Hydrogen in a lens-shaped cavity and an electric field

Hard paraboloids keep an electron to r + z < 4 and r − z < 6, with H = −½∇² − 1/r − 0.05z, in atomic units. Enclose E, the lowest level with L_z = 1, in the 3D continuum.

Bounds are rounded outwards (lower ones down, upper ones up), as are the least and greatest ratios before they are added. Gaps come from the printed numbers.

The cavity runs from z = −3 to 2, so the free atom gives E ≥ −0.125 − 0.1.

With ξ = r + z, η = r − z and ψ = (x + iy) f(ξ)g(η), r(H − ε)ψ/ψ = α(ξ) + β(η) − 1, where
  αf = −ξf″ − 2f′ + (−0.0125ξ² − ½εξ)f,
  βg = −ηg″ − 2g′ + (0.0125η² − ½εη)g.
For positive f and g that vanish at the wall, min α + min β ≥ 1 proves E ≥ ε, and max α + max β ≤ 1 proves E ≤ ε, since (H − ε)ψ/ψ then has one sign (Barta). Put ξ = 4t in f and η = 6t in g, with derivatives in t from now on. When a quotient's numerator and denominator are expanded in t^j(1 − t)^(n − j), it is a weighted mean of the ratios of their coefficients.

At ε = 0.31:
  αf = −0.25t f″ − 0.5f′ − (0.62t + 0.2t²)f, and a finite α needs f″(1) = −2f′(1),
  f = (1 − t)(43 − 15t − 6t² + t⁴) = 43 − 58t + 9t² + 6t³ + t⁴ − t⁵,
  α = (29 − 11.16t − 1.8t² − 0.78t³ + 1.2t⁴ − 0.62t⁵ − 0.2t⁶)/(43 − 15t − 6t² + t⁴),
  with ratios 29/43 ≈ 0.6744, 162.84/243 ≈ 0.6701, 377.4/564 ≈ 0.6691, 460.42/686 ≈ 0.6712, 311.46/460 ≈ 0.6771, 110.44/161 ≈ 0.6860, 15.64/23 ≈ 0.6800.
  6βg = −t g″ − 2g′ − (5.58t − 2.7t²)g, and a finite β needs g″(1) = −2g′(1),
  g = (1 − t)(5 − 3t² + t³) = 5 − 5t − 3t² + 4t³ − t⁴,
  β = (10 + 0.1t − 6.5t² + 16.74t³ − 13.68t⁴ + 2.7t⁵)/[6(5 − 3t² + t³)],
  with ratios 10/30 ≈ 0.3333, 50.1/150 ≈ 0.3340, 93.9/282 ≈ 0.3330, 97.84/252 ≈ 0.3883, 50.7/108 ≈ 0.4694, 9.36/18 ≈ 0.5200.
Since 0.669 + 0.332 > 1, E ≥ 0.31.

At ε = 0.34:
  αf = −0.25t f″ − 0.5f′ − (0.68t + 0.2t²)f,
  f = (1 − t)(75 − 22t − 16t² + 3t³ + t⁴) = 75 − 97t + 6t² + 19t³ − 2t⁴ − t⁵,
  α = (48.5 − 11.5t − 17.54t² + 7.78t³ + 1.16t⁴ − 1.28t⁵ − 0.2t⁶)/(75 − 22t − 16t² + 3t³ + t⁴),
  with ratios 48.5/75 ≈ 0.6467, 279.5/428 ≈ 0.6530, 652.46/999 ≈ 0.6531, 792.62/1219 ≈ 0.6502, 531.76/819 ≈ 0.6493, 187.72/287 ≈ 0.6541, 26.92/41 ≈ 0.6566.
  3βg = −0.5t g″ − g′ − (3.06t − 1.35t²)g,
  g = (1 − t)(7 − 5t² + 2t³) = 7 − 7t − 5t² + 7t³ − 2t⁴,
  β = (7 + 0.58t − 10.55t² + 15.3t³ − 12.87t⁴ + 2.7t⁵)/[3(7 − 5t² + 2t³)],
  with ratios 7/21 ≈ 0.3333, 35.58/105 ≈ 0.3389, 61.77/195 ≈ 0.3168, 57.13/171 ≈ 0.3341, 23.4/72 ≈ 0.3250, 2.16/12 ≈ 0.1800.
Since 0.657 + 0.339 < 1, E ≤ 0.34.

Polynomials fitted to flatten α and β do better, and are checked exactly. Numerical solutions guide the fits and each ε. The ranges are taken at ε ≈ E, and gaps are relative to the rise 0.453 above the free level. Degree 2 gave no enclosure.
degree | range of α | range of β | lower | upper | relative gap | seconds
3 | 0.11 | 0.23 | 0.27 | 0.54 | 0.60 | 0.2
4 | 0.011 | 0.025 | 0.317 | 0.338 | 0.046 | 0.1
6 | 1.3e-4 | 7.7e-4 | 0.32728 | 0.32780 | 0.0011 | 0.1
8 | 7.2e-7 | 9.7e-6 | 0.3275280 | 0.3275340 | 1.3e-5 | 0.1
11 | 1.3e-10 | 6.4e-9 | 0.3275309725 | 0.3275309763 | 8.4e-9 | 0.1
α and β approach the separation constants 0.6601 and 0.3399 (uncertified).

Varying the coefficient of z:
coefficient of z | lower | upper
0.05 | 0.27503 | 0.27504
0 | 0.30264 | 0.30265
−0.05 | 0.32753 | 0.32754
−0.1 | 0.34970 | 0.34971
E is concave in that coefficient, so at −0.05 the chords give −0.498 ≤ ⟨z⟩ ≤ −0.443.